Ground-state bootstrap of a loop of four Josephson junctions

Superconducting islands 1, 2 and 3 and the ground, 0, are joined by the junctions 1–0, 1–3 (area 0.5), 2–0 and 2–3 (flux phase π/2). A junction of the default area, 1, has capacitance C and Josephson energy 2, in units of e²/2C. H = 4nᵀc⁻¹n + V, where c is the capacitance matrix in units of C, nⱼ = −i ∂/∂φⱼ counts Cooper pairs, with no cut-off, and
  V = −2 cos φ₁ − 2 cos φ₂ − cos(φ₁ − φ₃) + 2 sin(φ₂ − φ₃).
Bound the ground energy E₀ on both sides.

Bounds, including derived ones, are rounded outwards (lower ones down, upper ones up). Gaps and growth factors come from the printed numbers.

Here c = [1.5, 0, −0.5; 0, 2, −1; −0.5, −1, 1.5], so the charging energy is 3.2n₁² + 1.6n₁n₂ + 3.2n₁n₃ + 3.2n₂² + 4.8n₂n₃ + 4.8n₃². For an angle θ, write i[H, θ] = 2κm with [θ, m] = i, and V′ = i[m, V]. The stationarity of m sin tθ is the recursion 2κt⟨m cos tθ m⟩ = ⟨V′ sin tθ⟩ − ½κt³⟨cos tθ⟩. For instance, at t = 1:
  θ = φ₁: κ = 3.2, m = n₁ + 0.25n₂ + 0.5n₃, V′ = 2 sin φ₁ + 0.5 sin φ₂ + 0.5 sin(φ₁ − φ₃) − 0.5 cos(φ₂ − φ₃)
    ⟨m cos θ m⟩ = (20 − 32⟨cos φ₁⟩ + 5⟨cos φ₃⟩ − 20⟨cos 2φ₁⟩ − 5⟨cos(φ₁ + φ₂)⟩ + 5⟨cos(φ₁ − φ₂)⟩ − 5⟨cos(2φ₁ − φ₃)⟩ − 5⟨sin(φ₁ + φ₂ − φ₃)⟩ − 5⟨sin(φ₁ − φ₂ + φ₃)⟩)/128
  θ = φ₁ − φ₃: κ = 4.8, m = (n₁ − n₂ − 2n₃)/3, V′ = (2 sin φ₁ − 2 sin φ₂ + 3 sin(φ₁ − φ₃) + 2 cos(φ₂ − φ₃))/3
    ⟨m cos θ m⟩ = (15 + 10⟨cos φ₃⟩ − 72⟨cos(φ₁ − φ₃)⟩ + 10⟨sin(φ₁ − φ₂)⟩ − 10⟨cos(2φ₁ − φ₃)⟩ + 10⟨cos(φ₁ + φ₂ − φ₃)⟩ − 10⟨cos(φ₁ − φ₂ − φ₃)⟩ − 15⟨cos(2φ₁ − 2φ₃)⟩ + 10⟨sin(φ₁ + φ₂ − 2φ₃)⟩)/288

For a real periodic F, H is the local energy ε = (H exp F)/exp F plus a positive form in the operators ∂ⱼ − ∂ⱼF. Take
  F = 0.41 cos φ₁ + 0.41 cos φ₂ + 0.16 cos(φ₁ − φ₃) − 0.41 sin(φ₂ − φ₃)
  ∂₁F = −0.41 sin φ₁ − 0.16 sin(φ₁ − φ₃)
  ∂₂F = −0.41 sin φ₂ − 0.41 cos(φ₂ − φ₃)
  ∂₃F = 0.16 sin(φ₁ − φ₃) + 0.41 cos(φ₂ − φ₃)
  ε = −0.86832 − 0.688 cos φ₁ − 0.688 cos φ₂ − 0.10496 cos φ₃ − 0.13448 sin φ₃ + 0.26896 cos 2φ₁ + 0.13448 cos(φ₁ + φ₂) − 0.232 cos(φ₁ − φ₃) − 0.13448 cos(φ₁ − φ₂) − 0.10496 sin(φ₁ − φ₂) + 0.26896 cos 2φ₂ + 0.688 sin(φ₂ − φ₃) + 0.10496 cos(2φ₁ − φ₃) − 0.10496 cos(φ₁ + φ₂ − φ₃) + 0.13448 sin(φ₁ + φ₂ − φ₃) + 0.13448 sin(φ₁ − φ₂ + φ₃) + 0.10496 cos(φ₁ − φ₂ − φ₃) − 0.13448 sin(2φ₂ − φ₃) + 0.06144 cos(2φ₁ − 2φ₃) − 0.10496 sin(φ₁ + φ₂ − 2φ₃) − 0.26896 cos(2φ₂ − 2φ₃)
A sum of squares proves ε ≥ −2.59, so E₀ ≥ −2.59.

At level L, an operator O combines products of up to L of V's exponentials, and of up to L − 1 with one nⱼ. Every state has ⟨O†O⟩ ≥ 0, and the ground state is stationary and has ⟨O†[H, O]⟩ ≥ 0 too. The least and greatest ⟨H⟩ that they allow bound E₀, by exactly checked semidefinite duals. The gap is from the lower bound to the best trial energy, relative to the energy gained from V, −E₀ ≈ 1.77.

L | operators | lower, from ⟨O†O⟩ alone | lower | upper | gap | seconds
1 | 12 | −2.49 | −2.16 | none | 0.22 | 0.07
2 | 62 | −1.840 | −1.786 | 0.41 | 0.0073 | 31

Trial states give E₀ ≤ −1.23 (a product state) and E₀ ≤ −1.773 (all |nⱼ| ≤ 9). With constraints left out at level 2:

restriction | lower | distance from the best trial energy grows by
only multiples of one term's angle | −1.813 | ×3.1
⟨O†[H, O]⟩ ≥ 0 only at level 1, stationarity kept | −1.832 | ×4.5
no new operator uses φ₁ | −1.859 | ×6.6

The constraints bound other means too. The last two columns are uncertified.

mean of | certified at level 2, with ⟨H⟩ ≤ the trial energy | an optimum of ⟨O†O⟩ ≥ 0 at level 1 | product state
cos φ₁ | [0.470, 0.539] | 0.57 | 0.50
cos(φ₁ − φ₃) | [0.212, 0.259] | 0.34 | 0.071
cos φ₂ | [0.470, 0.539] | 0.57 | 0.54
sin(φ₂ − φ₃) | [−0.539, −0.470] | −0.57 | −0.13

With a flux phase of 0 on junction 2–3 instead, level 2 and a trial state put E₀ in [−1.948, −1.930], lower by at least 0.144. With a flux phase of π on junction 2–3 instead, level 2 and a trial state put E₀ in [−1.5923, −1.5867], higher by at least 0.180. Second-order perturbation theory gives −1.979, which is provably too low. The harmonic approximation min V + ½Σω, with min V ≈ −6.516 and ω ≈ 3.71, 3.91, 3.91, gives −0.751, which is provably too high.